Choosing operators to bound an observable: one N–O σ bond and one lone pair of methoxyamine with its C–O–N–H7 dihedral at 0°

Methoxyamine (CH₅NO, SMILES CON), turned about its O–N bond so that the dihedral C–O–N–H7 is 0° (from 123°). Bond lengths in Å: O–N 1.43. We keep 4 electrons in 3 localized RHF/cc-pVDZ orbitals, and freeze the other 22. Filled in the mean field: 1 = σ(O–N), 2 = p(O). Empty: 3 = σ*(O–N).

Let a_p and b_p remove an up and a down electron from orbital p, and E_pq = a_p†a_q + b_p†b_q. Then H = Σ h_pq E_pq + ½ Σ (pq|rs) (E_pq E_rs − δ_qr E_ps) is defined by these rounded integrals, with h_pq = h_qp and (pq|rs) = (qp|rs) = (rs|pq). Any others are set to zero. That can drop small repulsion integrals. With that and the rounding, this H is only a model of the active space. Energies are in millihartree.
h11 = −2768, h22 = −2443, h33 = −1831, h12 = 5, h13 = −382, h23 = 3
(11|11) = 761, (11|22) = 597, (11|33) = 698, (22|22) = 777, (22|33) = 562, (33|33) = 705
(12|12) = 38, (13|13) = 203, (23|23) = 26
(11|13) = 50, (22|12) = −2, (22|13) = 180, (22|23) = −2, (33|12) = −2, (33|13) = 7
(12|23) = 28

E₀ is the lowest energy of this finite-basis H for 4 electrons with total spin 0. ⟨H⟩ is linear in the moments γ_pq = ⟨E_pq⟩ and Γ(pq|rs) = ⟨E_pq E_rs⟩ − δ_qr γ_ps, the spin-free one- and two-electron reduced density matrices (RDMs). As H is real, we can take the state to be real, with γ_pq = γ_qp and Γ(pq|rs) = Γ(rs|pq) = Γ(qp|sr). Minimizing ⟨H⟩ over all values of the moments that meet a chosen set of necessary conditions is a semidefinite program, and gives a lower bound (the variational 2-RDM method, or bootstrap).

Our operators are the excitations E_pq, the triplet excitations M_pq = √6 b_p†a_q, the singlet pairs S_pq = b_q a_p + b_p a_q, the triplet pairs T_pq = √6 a_q a_p, the hole pairs S† and T†, and c_p = √2 a_p and c†. The square roots only clear fractions. Averaging a state over all directions of its spin leaves γ and Γ unchanged, so we always do so, for trial states too. Then γ and Γ determine the averages of our operators' products. Normal ordering gives
⟨M_pq†M_rs⟩ = 3δ_pr γ_qs − Γ(qp|rs) − 2Γ(qs|rp)
⟨S_pq†S_rs⟩ = Γ(pr|qs) + Γ(ps|qr)
For holes, add 2δ_pq w_rs + 2δ_rs w_pq − δ_ps w_rq − δ_rq w_ps to each Γ(pq|rs), where w = δ − γ.

The N-representability conditions that we impose are:
- Sum rules, two for the number of electrons and one for the total spin: Σ γ_pp = 4, Σ_r Γ(pq|rr) = 3γ_pq and Σ_r Γ(pr|rq) = 0.
- Box bounds: 0 ≤ γ_pp ≤ 2, 0 ≤ Γ(pp|qq) ≤ 4, and any other γ is within ±1 and Γ within ±2.
- ⟨A†A⟩ ≥ 0 for each single operator A above.
- The square O†O has ⟨O†O⟩ ≥ 0 for every real combination O of the operators in a chosen basis, so that their moment matrix ⟨A†B⟩ is positive semidefinite. It has a block for each type of operator, and the constant 1 counts as type E. Complete blocks give the P (S, T), Q (S†, T†) and G (E, M) conditions. With only two holes, Q alone would already be exact.

This H is small enough to diagonalize, so we do that first. To make a trial state, we take the main kets of the exact lowest state, and optimize and round their amplitudes. This trial state, which we don't normalize, gives an upper bound. In its kets, pq creates the singlet pair a_p†b_q† + a_q†b_p†, and pp creates a_p†b_p†.
ψ = 500|11 22⟩ − 59|22 33⟩ − 9|11 33⟩ − 3|13 22⟩
Its energy is U ≈ −6596.299, and its correlation energy, counted from its first ket, is 24. The orbitals hold 1.97, 2.00 and 0.03 electrons. By the gap we mean U minus the lower bound, and by a gain or loss a rise or fall of the lower bound. We also solve with complete blocks beforehand, and use that bound and E₀ to judge our progress and decide when to stop.

We want to bound X = 0.5Γ(22|22) in the lowest state with this number and spin. It is the probability that orbital 2 holds two electrons, and is 0.999681 in ψ. That lowest state has ⟨H⟩ ≤ U, so we add that to the conditions, and find the least and the greatest X that they allow. We start from 22 operators, and drop 8 that add little to the energy's bound. That gives this basis:
Block E: all but E22
Block S: all but S12

We first find the interval that complete blocks allow, so that we can stop if ours gets nearly as narrow. At each step we look for single operators or groups of up to three that would rule out the solution at either end, and shortlist them by cheap estimates that use ψ. We try each candidate by solving for both ends again, and keep the one that narrows the interval most per operator. Those that we show or work through are picked afterwards: the winner, the best for each end and for the energy, and a sample that favours the better ones. We give each with the lowest eigenvalue that its block would have at each end's solution, and with what it would gain for the energy's own lower bound. The ends are rounded outwards, and their rises and falls follow from the rounded ends. Choices are made before rounding, and ties or very near ties are broken arbitrarily. Gains, losses and computed bounds follow from the rounded gaps, so a very small gain or loss shows as zero. Moments, matrix entries, weights and other diagnostics are each rounded from unrounded values, so they can disagree in the last digits, or show as zero when small. Numbers are computed in floating point unless they are called proved. Proved bounds are also rounded outwards, and the proof rounds U up. By the minimizer we mean the optimal moments, taken near their analytic centre if they aren't unique.

Step 1. Now 0.9798 ≤ X ≤ 1.0000, and the gap is 0.835. We try 11 candidates, and show 7.
The solution with the least X has Γ(12|12) = −0.027 (0.004 in ψ; coefficient 38 in ⟨H⟩, counting every term with this moment), Γ(11|11) = 1.944 (1.972 in ψ), Γ(22|22) = 1.96 (2.00 in ψ), γ11 = 1.972, γ22 = 1.980, γ33 = 0.05, Γ(13|13) = −0.26, Γ(23|23) = −0.08 and Γ(33|33) = 0.04. For O = S11† + 0.7 S22† + 0.2 S33†,
⟨O†O⟩ = [4 − 4γ11 + 2Γ(11|11)] + 0.49[4 − 4γ22 + 2Γ(22|22)] + 0.04[4 − 4γ33 + 2Γ(33|33)] + 2.8Γ(12|12) + 0.8Γ(13|13) + 0.56Γ(23|23) = 0.000 + 0.000 + 0.155 − 0.076 − 0.208 − 0.045 = −0.174, against 0.019 in ψ.
add | eigenvalue at the least X | at the greatest | rise of the least X | fall of the greatest | gain for the energy
M13, M31 | −0.045 | −0.000006 | 0.0118 | 0.0000 | 0.102
S11†, S13†, S22† | −0.068 | −0.00077 | 0.0130 | 0.0000 | 0.376
S11†, S22†, S33† | −0.12 | −0.0065 | 0.0184 | 0.0001 | 0.660
S11†, S33† | −0.069 | −0.000004 | 0.0168 | 0.0000 | 0.411
S12†, S13† | 0.016 | −0.000003 | 0.0000 | 0.0000 | 0.000
S13†, S22† | −0.032 | −0.00048 | 0.0030 | 0.0000 | 0.081
S13†, S23† | −0.00010 | −0.00011 | 0.0000 | 0.0000 | 0.002
We keep S11† and S33†.

Step 2. Now 0.99668 ≤ X ≤ 0.99995, and the gap is 0.424. We try 11 candidates, and show 8.
The solution with the least X has Γ(12|12) = −0.004 (0.004 in ψ; coefficient 38 in ⟨H⟩) and Γ(23|23) = −0.065 (−0.035 in ψ; coefficient 26 in ⟨H⟩). For A = S22†, B = S11† and C = S33†,
⟨A†A⟩ = 4 − 4γ22 + 2Γ(22|22) = 0.001
⟨A†B⟩ = 2Γ(12|12) = −0.008, ⟨B†B⟩ = 4 − 4γ11 + 2Γ(11|11) = 0.056
⟨A†C⟩ = 2Γ(23|23) = −0.13, ⟨B†C⟩ = 2Γ(13|13) = −0.47, ⟨C†C⟩ = 4 − 4γ33 + 2Γ(33|33) = 3.93
So O = A + 0.9B + 0.1C has ⟨O†O⟩ = −0.039, against 0.0023 in ψ.
add | at the least | at the greatest | rise | fall | energy
M11, M13 | 0.0022 | −0.000005 | 0.00000 | 0.00000 | 0.000
M11, M21 | 0.0013 | −0.000013 | 0.00000 | 0.00000 | 0.000
M12, M23 | −0.0033 | 0.0003 | 0.00004 | 0.00000 | 0.000
M13, M23, M31 | −0.00014 | −0.00029 | 0.00000 | 0.00000 | 0.000
S12 | −0.000025 | 0 | 0.00000 | 0.00000 | 0.000
S12† | −0.0019 | −0.00028 | 0.00001 | 0.00000 | 0.001
S13† | −0.0018 | −0.000057 | 0.00053 | 0.00000 | 0.042
S22† | −0.025 | −0.0065 | 0.00152 | 0.00006 | 0.249
We keep S22†, which puts a singlet pair into p(O).

Step 3. Now 0.99820 ≤ X ≤ 0.99989, and the gap is 0.175. We try 11 candidates, and show 8.
The solution with the least X has Γ(12|32) = −0.008 (0.000 in ψ; coefficient 56 in ⟨H⟩). For A = S13† and B = S22†,
⟨A†A⟩ = 2 − γ11 − γ33 + Γ(11|33) + Γ(13|31) = 0.000
⟨A†B⟩ = 2Γ(12|32) = −0.015, ⟨B†B⟩ = 4 − 4γ22 + 2Γ(22|22) = 0.003
So O = A + 0.9B has ⟨O†O⟩ = −0.025, against 0.0004 in ψ.
add | at the least | at the greatest | rise | fall | energy
M11, M21 | −0.0054 | −0.00075 | 0.00004 | 0.00000 | 0.003
M12, M21, M23 | −0.0075 | −0.00031 | 0.00090 | 0.00004 | 0.114
M12, M23, M32 | −0.0056 | −0.00013 | 0.00072 | 0.00001 | 0.062
M13, M23, M31 | −0.0031 | −0.0019 | 0.00002 | 0.00000 | 0.001
S12 | −0.000004 | 0 | 0.00000 | 0.00000 | 0.000
S12† | −0.0084 | −0.0015 | 0.00006 | 0.00000 | 0.004
S13† | −0.015 | −0.0021 | 0.00129 | 0.00012 | 0.165
S23† | −0.00058 | −0.000013 | 0.00005 | 0.00000 | 0.003
We keep S13†, which puts a singlet pair into σ(O–N) and σ*(O–N).

Step 4. Now 0.999490 ≤ X ≤ 0.999766, and the gap is 0.010. We try 8 candidates, and show 6.
The solution with the least X has Γ(12|23) = 0.0092 (0.0104 in ψ; coefficient 56 in ⟨H⟩) and Γ(11|33) = 0.0019 (0.0013 in ψ). For A = M13, B = M22 and C = M31,
⟨A†A⟩ = 3γ33 − 2Γ(11|33) − Γ(13|31) = 0.08158
⟨A†B⟩ = −2Γ(12|23) − Γ(13|22) = 0.00040, ⟨B†B⟩ = 3γ22 − 3Γ(22|22) = 0.00033
⟨A†C⟩ = −3Γ(13|13) = 0.6946, ⟨B†C⟩ = −2Γ(12|23) − Γ(13|22) = 0.0004, ⟨C†C⟩ = 3γ11 − 2Γ(11|33) − Γ(13|31) = 5.915
So O = A − 0.6B − 0.12C has ⟨O†O⟩ = −0.00025, against 0.000024 in ψ.
add | at the least | at the greatest | rise | fall | energy
M11, M21 | −0.00029 | −0.000069 | 0.000000 | 0.000000 | 0.000
M13, M22, M31 | −0.00022 | −0.000002 | 0.000107 | 0.000000 | 0.003
M13, M23, M31 | −0.00070 | −0.00063 | 0.000006 | 0.000004 | 0.002
S12 | −0.000003 | 0 | 0.000000 | 0.000000 | 0.000
S12† | −0.0012 | −0.00072 | 0.000008 | 0.000004 | 0.002
S23† | −0.00047 | −0.00040 | 0.000006 | 0.000004 | 0.002
We keep M13, M22 and M31.

Step 5. Now 0.999597 ≤ X ≤ 0.999766, and the gap is 0.007. We try 7 candidates, and show 5.
The solution with the least X has Γ(11|12) = −0.0004 (0.0000 in ψ; coefficient 0 in ⟨H⟩) and Γ(13|23) = −0.0021 (0.0000 in ψ; coefficient 0 in ⟨H⟩). For A = S11†, B = S12† and C = S33†,
⟨A†A⟩ = 4 − 4γ11 + 2Γ(11|11) = 0.0544
⟨A†B⟩ = −2γ12 + 2Γ(11|12) = −0.0009, ⟨B†B⟩ = 2 − γ11 − γ22 + Γ(11|22) + Γ(12|21) = 0
⟨A†C⟩ = 2Γ(13|13) = −0.463, ⟨B†C⟩ = 2Γ(13|23) = −0.004, ⟨C†C⟩ = 4 − 4γ33 + 2Γ(33|33) = 3.94
So O = A + B + 0.12C has ⟨O†O⟩ = −0.0027, against 0.00002 in ψ.
add | at the least | at the greatest | rise | fall | energy
M11 | −0.000002 | −0.000001 | 0.000002 | 0.000000 | 0.000
M12 | −0.000004 | −0.000001 | 0.000002 | 0.000000 | 0.000
S12† | −0.0014 | −0.00066 | 0.000011 | 0.000004 | 0.001
M23 | −0.0013 | −0.00053 | 0.000011 | 0.000004 | 0.001
S23† | −0.00077 | −0.00035 | 0.000011 | 0.000004 | 0.001
We keep S12†, which puts a singlet pair into σ(O–N) and p(O).

We have added 8 operators. We stop here, because little is left to gain in this way. A greedy search for the energy's bound, in which we allow larger groups, would have added S11†, S12†, S13†, S22†, S23† and S33† instead.
basis | least X | greatest X | energy's gap
chosen for X | 0.999608 | 0.999762 | 0.006
chosen for the energy | 0.999611 | 0.999762 | 0.006
complete | 0.999611 | 0.999762 | 0.006

For a proof, we bound H + fX from below with our basis, where 1/|f| is about the multiplier of the energy condition at each end. The certificates, rounded to rational numbers and verified in exact arithmetic, prove that in every state with this number and spin:
⟨H⟩ + 130X ≥ −6466.35027, so ⟨H⟩ ≤ −6596.29924 gives X ≥ 0.999607.
⟨H⟩ − 170X ≥ −6766.25884, so ⟨H⟩ ≤ −6596.29924 gives X ≤ 0.999763.
So we have proved 0.999607 ≤ X ≤ 0.999763 in the lowest state of this H with this number and spin. The exact state from our earlier diagonalization has X ≈ 0.999691.